One proton and two neutrons in the 0h11/2 shell with J = 0 and J = 1 pairing: bounds on the lowest I = 9/2, T = 1/2 level

One proton and two neutrons occupy one j = 11/2 orbit, a finite basis of 24 states. In MeV,
H = −n₀ − 0.25 n₁,
where n_J counts the pairs of angular momentum J = 0, …, 11 (isospin 1 for even J, 0 for odd). Bound E, the lowest of the three levels with total spin I = 9/2 and isospin T = 1/2.

After allowing for any numerical error, bounds are rounded outwards (lower ones down, upper ones up). Gaps and percentages come from the printed numbers.

⟨H⟩ depends only on the mean n_J ≥ 0, so minimizing it under any conditions that every state obeys bounds E from below. There are 3·2/2 = 3 pairs, so E ≥ 3·(−1) = −3. Written as a sum over pairs, T² fixes Y = n₀ + n₂ + n₄ + n₆ + n₈ + n₁₀ at T(T + 1)/2 + 3·3·1/8 = 3/2. Likewise I² fixes X = 2 n₁ + 6 n₂ + 12 n₃ + 20 n₄ + 30 n₅ + 42 n₆ + 56 n₇ + 72 n₈ + 90 n₉ + 110 n₁₀ + 132 n₁₁ at I(I + 1) + 3·1·j(j + 1) = 99/4 + 429/4 = 132. These sum rules give −1.627, at n₀ = 3/2, n₁ = 33/65 and n₁₁ ≈ 0.992.

The square of the rank-k multipole operator (k = 2, …, 11) can't be negative. Recoupled into pairs, it is G_k = 3 + 2 Σ R_k(J) n_J ≥ 0, with R_k(J) = −12(−1)^J{11/2 11/2 J; 11/2 11/2 k} (a 6j symbol). The isovector one (k ≥ 1) is G′_k = 9 + 2 (Σ_(J even) − 3 Σ_(J odd)) R_k(J) n_J ≥ 0. The SO(5) quasi-spin Casimir gives n₀ = [(3 − v)(27 − v)/4 + t(t + 1) − 3/4]/12 at seniority v and reduced isospin t. State counting allows (v, t) = (3, 1/2), so n₀ = 0.

Of these 22 inequalities the minimum violates four. Each step imposes the violated one that raises the bound most. Bounds come from the unrounded minima.
1. Imposing n₀ ≤ 0 gives E ≥ −0.375, at n₁ = 3/2, n₈ = 18/19 and n₁₀ = 21/38. In its place, G₅ (which was −0.44) would give −1.593, G₇ (which was −0.21) would give −1.598 and G₃ (which was −0.13) would give −1.615.
2. G₃ = 3 − (6006 n₀ + 4998 n₁ + 3198 n₂ + 1006 n₃ − 1058 n₄ − 2450 n₅ − 2730 n₆ − 1722 n₇ + 294 n₈ + 2358 n₉ + 2574 n₁₀ − 2178 n₁₁)/3003 is −9/143 there. Imposing G₃ ≥ 0 gains nothing, but moves the minimum to n₁ = 3/2, n₆ ≈ 0.154, n₈ = 51/76 and n₁₀ ≈ 0.675.
3. G′₂ = 9 + (10010 n₀ − 27510 n₁ + 7562 n₂ − 15990 n₃ + 2690 n₄ + 210 n₅ − 2590 n₆ + 13314 n₇ − 5110 n₈ + 12090 n₉ − 550 n₁₀ − 18150 n₁₁)/5005 is −0.084 there. Imposing G′₂ ≥ 0 gains nothing, but moves the minimum to n₁ = 3/2, n₄ ≈ 0.0184, n₆ ≈ 0.181, n₈ ≈ 0.580 and n₁₀ = 49/68.
Now all 22 hold. The linear program's multipliers give a certificate, in which no term after the first is negative in this sector. Using Σ n_J = 3,
H = −0.375 + 0.25 n₃ + 0.25 n₅ + 0.25 n₇ + 0.25 n₉ + 0.25 n₁₁ + (−n₀) + 0.25 (Y − 3/2) ≥ −0.375.
Leaving out one group at a time, the linear program falls to −1.578 without seniority, and can spare the G′_k, the even-rank G_k or the odd-rank G_k.

Trial states in this sector bound E from above. One of greatest G₂, with n_J ≈ 0, 0.45, 0.33, 0.90, 0.15, 0.15, 0.01, 0.01, 0.003, 0.0001, 1.00, 0, gives E ≤ −0.112. The best I = 9/2, T = 1/2 vector in 41 determinants (30 ms), with n_J ≈ 0, 1.05, 0.03, 0.03, 0.15, 0.09, 0.37, 0.16, 0.56, 0.18, 0.39, 0, gives E ≤ −0.261. The best vector's excess of 0.114 MeV over −0.375 comes from the certificate's terms (multiplier times value in the unrounded state), led by 0.25·0.182 for n₉ (39.9%), 0.25·0.162 for n₇ (35.5%), 0.25·0.0853 for n₅ (18.7%) and 0.25·0.0255 for n₃ (5.6%).

For O of the form a†a†a† (T1) or a†a†a (T2), the three-body terms of O†O + OO† ≥ 0 cancel, which leaves 61 matrix conditions on the n_J, of size ≤ 12. Step 3 violates 19, above all T2 at rank 5/2 and isospin 1/2. That one implies −31 n₀ − 40 n₁ + 2 n₂ + 70 n₃ + 54 n₄ + 63 n₅ + 90 n₆ + 78 n₇ + 32 n₈ − n₉ + 5 n₁₀ + 68 n₁₁ ≥ 0, where step 3 has −21, and this cut alone gives −0.369. With all 61, a minimum (uncertified) has n_J ≈ 0, 1.34, 0.00, 0.00, 0.05, 0.00, 0.29, 0.05, 0.64, 0.11, 0.52, 0.00.
conditions | E ≥ | gap | time
sum rules | −1.627 | 137% | <1 ms
linear program | −0.375 | 11% | 3 ms
+ T1 | −0.375 | 11% | 50 ms
+ T2 | −0.335 | 7.4% | 0.1 s
Gaps to the upper bound are shares of the 1 MeV spread of the pair energies. So −0.335 ≤ E ≤ −0.261 MeV, with the lower bound from the T2 row, whose own certificate isn't printed.

For 3 nucleons and I = 9/2, each isospin has its own value of Y, and so its own two lower bounds and upper bound:
T | levels | linear program | + T1, T2 | E ≤
1/2 | 3 | −0.38 | −0.34 | −0.26
3/2 | 2 | 0.00 | 0.00 | 0.01
This proves that T = 1/2 lies lowest, by at least 0.26 MeV.